Moment hierarchy for the spin-1/2 anisotropic XY model on a bond-depleted simple cubic lattice, J = (−1, 1, 0.4), η = 0.5

Spins 1/2 with Pauli matrices X, Y, Z sit on an infinite simple cubic lattice with 1/4 of its bonds removed. Its 3D cell has eight sites (A1, A2, B1 to B6), and B1(0,0,1) is B1 shifted by (0,0,1) cells. Each cell's 18 bonds form three symmetry classes:
class 1, J₁ = −1: A1–B1, A1–B3, A1–B4, A2–B2, A2–B5, A2–B6 (making three-arm stars)
class 2, J₂ = 1: B1–B2, B1–B6, B2–B4, B3–B5, B3–B6, B4–B5 (making hexagons)
class 3, J₃ = 0.4: A1–B1(0,0,1), A1–B3(0,−1,0), A1–B4(−1,0,0), A2–B2(0,1,0), A2–B5(0,0,−1), A2–B6(1,0,0) (making three-arm stars)
H = Σ J (XᵢXⱼ + η YᵢYⱼ) counts each bond once, with η = 0.5. Bound the ground-state energy per site, e.

Bounds and proved ranges are rounded outwards (lower ends down, upper ends up). Gaps and percentages come from the printed numbers.

Let x₁, x₂, x₃ be the means of ⟨XX⟩ over each class and y₁, y₂, y₃ those of ⟨YY⟩ over each class. Then e = −0.75 x₁ + 0.75 x₂ + 0.3 x₃ − 0.375 y₁ + 0.375 y₂ + 0.15 y₃. One bond splits into blocks with ZZ = −1 and 1, with levels −1.5, 1.5, −0.5, 0.5 in classes 1 and 2; −0.6, 0.6, −0.2, 0.2 in class 3. Term by term, e ≥ −(3/2) × 1.5 − (3/4) × 0.6 = −2.7000.

Any state bounds e from above. These repeat a unit along the given cell vectors, perhaps with commuting or disjoint gates on top, so that interval arithmetic can evaluate them on the infinite lattice.
optimized unit | repeated by | e ≤
16 unentangled spins | (1,1,0) (1,0,1) (0,1,1) | −1.8 + 10⁻⁶
16 spins with 36 commuting gates exp(−iθSᶻSᶻ), one a bond, in local axes | (1,1,0) (1,0,1) (0,1,1) | −1.8379
one 16-site cluster | (1,1,0) (1,0,1) (0,1,1) | −1.8378
one 16-site cluster joined by four 4-site gates | (1,1,0) (1,0,1) (0,1,1) | −1.8396

The matrix ⟨P†Q⟩ over any list of operators is positive semidefinite in every state. A ground state averaged over symmetries keeps its energy, so entries can be equated under translations and 12 point operations, and many vanish or coincide by spin symmetries and time reversal. Optimizing over the remaining entries, or moments, is a semidefinite program, whose dual certificate is verified in interval arithmetic. Lists are centred on A1 and B1, with 1 included, and reach is the sum of an operator's sites' distances from the centre, in bonds. For example, with A1, B1, B1(0,0,1), B3 as sites 0 to 3, the matrix's real part includes
P \ Q | X₀ | X₁ | X₂ | iZ₀Y₂ | iZ₀Y₃
X₀ | 1 | x₁ | x₃ | y₃ | y₁
X₁ | x₁ | 1 | ⟨X₁X₂⟩ | 0 | 0
X₂ | x₃ | ⟨X₁X₂⟩ | 1 | −⟨Z₀Z₂⟩ | 0
iZ₀Y₂ | y₃ | 0 | −⟨Z₀Z₂⟩ | 1 | ⟨Y₂Y₃⟩
iZ₀Y₃ | y₁ | 0 | 0 | ⟨Y₂Y₃⟩ | 1

rung | operators added (how many at each centre) | moments | e ≥ | relative gap to −1.8396 | seconds
1 | X, Y, Z to reach 1 (21+15); H's own bond strings to reach 1 (12+8) | 30 | −2.0125 | 9.4% | <0.1
2 | X, Y, Z to reach 4 (357+330); H's own bond strings to reach 3 (48+40) | 1308 | −2.0125 | 9.4% | 2
3 | other Pauli strings on bonds to reach 1 (42+28) | 1386 | −1.8465 | 0.38% | 3
4 | X, Y, Z to reach 5 (657+609); other Pauli strings on bonds to reach 3 (168+140) | 3417 | −1.8457 | 0.33% | 27

Starting from rung 3's −1.8465, each group of operators is either dropped or extended by one shell, and the extensions' gains were used to choose rung 4:
operators | e ≥ if dropped | next reach (how many) | moments | e ≥ if extended
X, Y, Z | −1.8870 | 5 (657+609) | 2256 | −1.8460
H's own bond strings | −1.8465 | 5 (156+124) | 2690 | −1.8465
other Pauli strings on bonds | −2.0125 | 3 (168+140) | 2547 | −1.8460
Dropping other Pauli strings on bonds costs most, 0.166 or 2406% of that rung's gap.

Rung 4 raises the −2.7000 found by hand to −1.8457, with a separate certificate that isn't printed. So −1.8457 ≤ e ≤ −1.8396, which is 0.0396 to 0.0457 below the unentangled state's −1.8. Diagonalizing 16 sites with periods (1,1,0) (1,0,1) (0,1,1) gives an uncertified −1.8401. Minimizing and maximizing a mean under rung 3 and e ≤ −1.8396 bounds it too.
symmetry-averaged mean | rung 4, uncertified | best trial state | proved range
x₁ | 0.975 | 0.978 | 0.946 to 0.991
x₂ | −0.976 | −0.978 | −0.992 to −0.949
x₃ | −0.958 | −0.970 | not run
y₁ | 0.112 | 0.096 | not run
y₂ | −0.128 | −0.111 | not run
y₃ | −0.036 | −0.029 | −0.097 to 0.021
XX on A1–B2 (2 steps) | −0.964 | not run | −0.987 to −0.925
XX on A1–B2(−1,0,0) (2 steps) | 0.956 | not run | 0.905 to 0.985
XX on A1–A2 (3 steps) | −0.964 | not run | −0.993 to −0.895
XX on A1–A2(−1,0,0) (3 steps) | 0.959 | not run | not run
XX on A1–B2(−1,0,1) (4 steps) | −0.955 | not run | not run

At other values of η, rung 3 and a state with commuting gates, its repeating unit and angles chosen afresh for each row, give these bounds, beside some of the rung's uncertified means:
η | e ≥ | e ≤ | relative gap | y₁ | y₂ | y₃ | XX on A1–B2
−0.1 | −1.8018 | −1.8015 | 0.017% | −0.02 | 0.02 | 0.01 | −1.00
0.1 | −1.8018 | −1.8015 | 0.017% | 0.02 | −0.02 | −0.01 | −1.00
0.3 | −1.8163 | −1.8137 | 0.14% | 0.06 | −0.07 | −0.02 | −0.99
0.7 | −1.8957 | −1.8734 | 1.2% | 0.18 | −0.20 | −0.06 | −0.92
0.9 | −1.9758 | −1.9193 | 2.9% | 0.32 | −0.35 | −0.17 | −0.79
1.3 | −2.4941 | −2.4546 | 1.6% | 0.92 | −0.92 | −0.88 | −0.11